An image state outside a metal

The image charge is 1, and its plane lies β = 0.25 behind the wall, so v = 0.25/(z + 0.25). In atomic units H = −½ d²/dz² + V on the continuum z > 0, with a hard wall at 0 and V = −v. Enclose E, the second level.

Bounds are rounded outwards (lower ones down, upper ones up), and coefficients so as to lower each tangent and raise the parabola. Gaps and percentages come from the printed numbers.

Near 0, v ≈ 1 − 4z, and far out v ≈ 0.25/z − 0.0625/z². Since V ≥ −0.25/z, the Coulomb level with one node, n = 2, gives E ≥ −0.25²/(2·2²) = −1/128. V is convex in 1/z, so it lies above its tangent at z = 16, −0.00024 − 0.2424/z. Hence E ≥ −0.00024 − 0.2424²/(2·2²) ≥ −0.00759. V is concave in z², so it lies below the parabola −0.0076 + 0.000001052z² that touches at z = 49. Its frequency is ω = √0.000002104, so E ≤ −0.0076 + 3.5ω ≤ −0.00252.

Some values, each from the unrounded v:
z | z·v | V | tangent | parabola
0.8 | 0.190 | −0.238 | −0.303 | −0.00760
3 | 0.231 | −0.0769 | −0.0810 | −0.00759
7 | 0.241 | −0.0345 | −0.0349 | −0.00755
10 | 0.244 | −0.0244 | −0.0245 | −0.00749
20 | 0.247 | −0.0123 | −0.0124 | −0.00718
30 | 0.248 | −0.00826 | −0.00832 | −0.00665
40 | 0.248 | −0.00621 | −0.00630 | −0.00592
70 | 0.249 | −0.00356 | −0.00370 | −0.00245
100 | 0.249 | −0.00249 | −0.00266 | 0.00292

Temple's E ≥ ⟨H⟩ − variance/(ρ − ⟨H⟩) needs a floor ρ under all but two levels. The tangent at z = 37, with n = 3, gives −0.000046 − 0.2467²/(2·3²) ≥ −0.003428. That is used as ρ.

Lehmann's and Ritz's bounds from z (1 + αz)exp(−αz), with a geometric sequence of α chosen afresh in each row. The moments (uncertified) are Ritz's, and the variance is that of the mixture with the highest Temple bound. Gaps are relative to the binding at the best upper bound.
functions | first α | ratio | ⟨z⟩ | ⟨v⟩ | variance | lower | upper | gap/binding | seconds, given the α
2 | 0.064 | 3 | 39.9 | 0.00800 | 7.9e-6 | −0.0091 | −0.0060 | 0.43 | 0.01
3 | 0.089 | 3 | 28.4 | 0.0128 | 2.6e-6 | −0.00778 | −0.00707 | 0.10 | 0.02
4 | 0.09 | 3 | 28.1 | 0.0129 | 3.0e-7 | −0.007164 | −0.007082 | 0.012 | 0.02
6 | 0.1 | 2 | 27.3 | 0.0132 | 1.5e-7 | −0.007142 | −0.007108 | 0.0048 | 0.03
9 | 0.1 | 1.5 | 26.1 | 0.0137 | 4.7e-8 | −0.0071347 | −0.0071276 | 0.0010 | 0.04
13 | 0.05 | 1.5 | 26.1 | 0.0137 | 6.9e-11 | −0.007129404 | −0.007129388 | 2.2e-6 | 0.05
18 | 0.09 | 1.3 | 26.1 | 0.0137 | 1.3e-12 | −0.00712939011 | −0.00712938976 | 4.9e-8 | 0.06

So −0.00712939011 ≤ E ≤ −0.00712938976. Half of the variance comes from z < 9.0 with two functions, and from z < 0.25 with 18. Relative to the binding energy, the earlier lower bounds fall short of the best upper one by 9.6% (Coulomb) and 6.5% (tangent). The state is bound by about 194 meV, 1.4 nm above the wall on average.

Some low levels:
level | tangent | parabola | lower | upper
1 | −0.02796 | −0.01316 | −0.0261502 | −0.0261501
2 | −0.00759 | −0.00252 | −0.0071294 | −0.0071293
3 | −0.003428 | −0.001028 | −0.0032658 | −0.0032648
4 | −0.00194 | −0.000552 | −0.0018695 | −0.0018646
The first two levels' upper bounds give binding energies in the ratio 3.7, against 4 for 1/z.